Stark shift of 2-pyrrolidone at 40 kV/cm

Treat 2-pyrrolidone (SMILES O=C1CCCN1), in one puckered conformation, as a rigid rotor with principal axes a, b and c, ignoring nuclear spin and any torsion or inversion (whose tunnelling can average away a component of a real dipole). Its calculated dipole (B3LYP/def2-SVPD) is 4.21 D along the a axis, 0.66 D along the b axis and 0.31 D along the c axis. With no angular momentum about the field, a state is a function of the field's direction n = (x, y, z) in the frame (a, b, c). In GHz, with its rounded rotational constants, a coupling of 0.5034 per D·kV/cm and L = −i n×∇ on the unit sphere,

H = 7.16 L_x² + 3.44 L_y² + 2.46 L_z² − 84.8x − 13.3y − 6.2z.

Bound its lowest eigenvalue E, and how well 40 kV/cm orients the dipole. All claims are about this model, not about experiment.

Bounds, including derived ones and any figure marked "at least", are rounded outwards (lower ones down, upper ones up), and the field term's minimum is rounded down. Gaps and percentages come from the printed bounds.

The field term alone gives E ≥ −86.0603. To use the kinetic energy, take Barta's bound E ≥ min Hψ/ψ with ψ = exp(k·n). The linear part of this local energy is (5.9k_x − 84.8)x + (9.62k_y − 13.3)y + (10.6k_z − 6.2)z, and the rest is −7.16(n×k)_x² − 3.44(n×k)_y² − 2.46(n×k)_z². Cancelling the linear part, with k ≈ (14.4, 1.38, 0.585), proves E ≥ −726, worse than before. The better choice k = (3.25, 0.43, 0.2) has

Hψ/ψ ≈ −65.625x − 9.163y − 4.08z − 0.592x² + 6.876xy + 4.472xz − 26.27y² + 1.232yz − 37.659z².

Add 37.84(x² + y² + z² − 1), which is zero, and complete the squares:

37.25(x + 0.0923y + 0.06003z − 0.8809)² + 11.25(y + 0.03638z − 0.138)² + 0.03199(z − 0.4292)² − 66.966.

Done in exact fractions, this gives E ≥ −66.97.

From above, k = (3.75, 0.5, 0.23) has |⟨n⟩| = coth 2|k| − 1/(2|k|) = 0.8680804, with |k| = 3.790172, and energy (0.8680804/3.790172)(2.95·3.75² + 4.81·0.5² + 5.3·0.23² − 84.8·3.75 − 13.3·0.5 − 6.2·0.23). Hence E ≤ −64.841.

For a convergent ladder, keep the spherical harmonics up to J, and within the rest replace the field term by its minimum, about −86.0603. That lowers H and leaves only shell J + 1 coupled; higher shells lie above 2.46(J + 2)(J + 3) − 86.0603. At J = 0 the coupled levels solve E = −84.8²/[3(−80.16 − E)] − 13.3²/[3(−76.44 − E)] − 6.2²/[3(−75.46 − E)], and the bound is the least of all these.

J | lower | Ritz (upper) | gap/|E| | time
0 | −104 | 0 | 160% | 5 ms
1 | −95 | −46 | 75% | 5 ms
2 | −81 | −60 | 32% | 5 ms
3 | −68.0 | −63.9 | 6.3% | 6 ms
4 | −65.09 | −64.79 | 0.46% | 8 ms
5 | −64.915 | −64.897 | 0.028% | 8 ms
6 | −64.90663 | −64.90589 | 0.0011% | 10 ms
7 | −64.906348 | −64.906325 | 3.5×10⁻⁵% | 10 ms
8 | −64.906341 | −64.906339 | 3.1×10⁻⁶% | 20 ms

So the exponentials miss E by 3.2% from below and 0.10% from above, and the ladder passes them at J = 4 and J = 5. Second-order perturbation theory, −(84.8²/5.9 + 13.3²/9.62 + 6.2²/10.6)/3 = −414, is too low by at least 340. Harmonic libration about the field, with quanta 20.67 and 24.65, gives half their sum less 86.0603, or −63.4, too high by at least 1.5. Taken alone, the dipole along a gives [−63.968, −63.967], the dipole along b gives [−4.6431, −4.6430] and the dipole along c gives [−1.1248, −1.1247]; their sum is too low by at least 4.8.

E is concave in the field, and its slope against the relative field is −√(84.8² + 13.3² + 6.2²)⟨cos⟩, for the angle between dipole and field. At 39.6 and 40.4 kV/cm it is at least −64.15954 and −65.65372, against at most −64.90633 midway. So (−64.15954 + 64.90633)/0.01 ≤ √(84.8² + 13.3² + 6.2²)⟨cos⟩ ≤ (−64.90633 + 65.65372)/0.01, and for 2-pyrrolidone ⟨cos⟩ lies in [0.86775, 0.86845]. The last Ritz state has ⟨n⟩ = (0.859, 0.116, 0.052), uncertified, for a dipole along (0.985, 0.155, 0.072). The next eigenvalue of this H, 5.9 above E without a field, lies in [−40.05883, −40.05881] by the last row's matrices, which is 24.8475 to 24.8476 above it.

Gaps and ratios use the printed bounds unless stated. Intermediate decimals and uncertified values are each rounded from full precision. The comparisons with E use the table's best bounds, which are tighter than the worked exponentials'.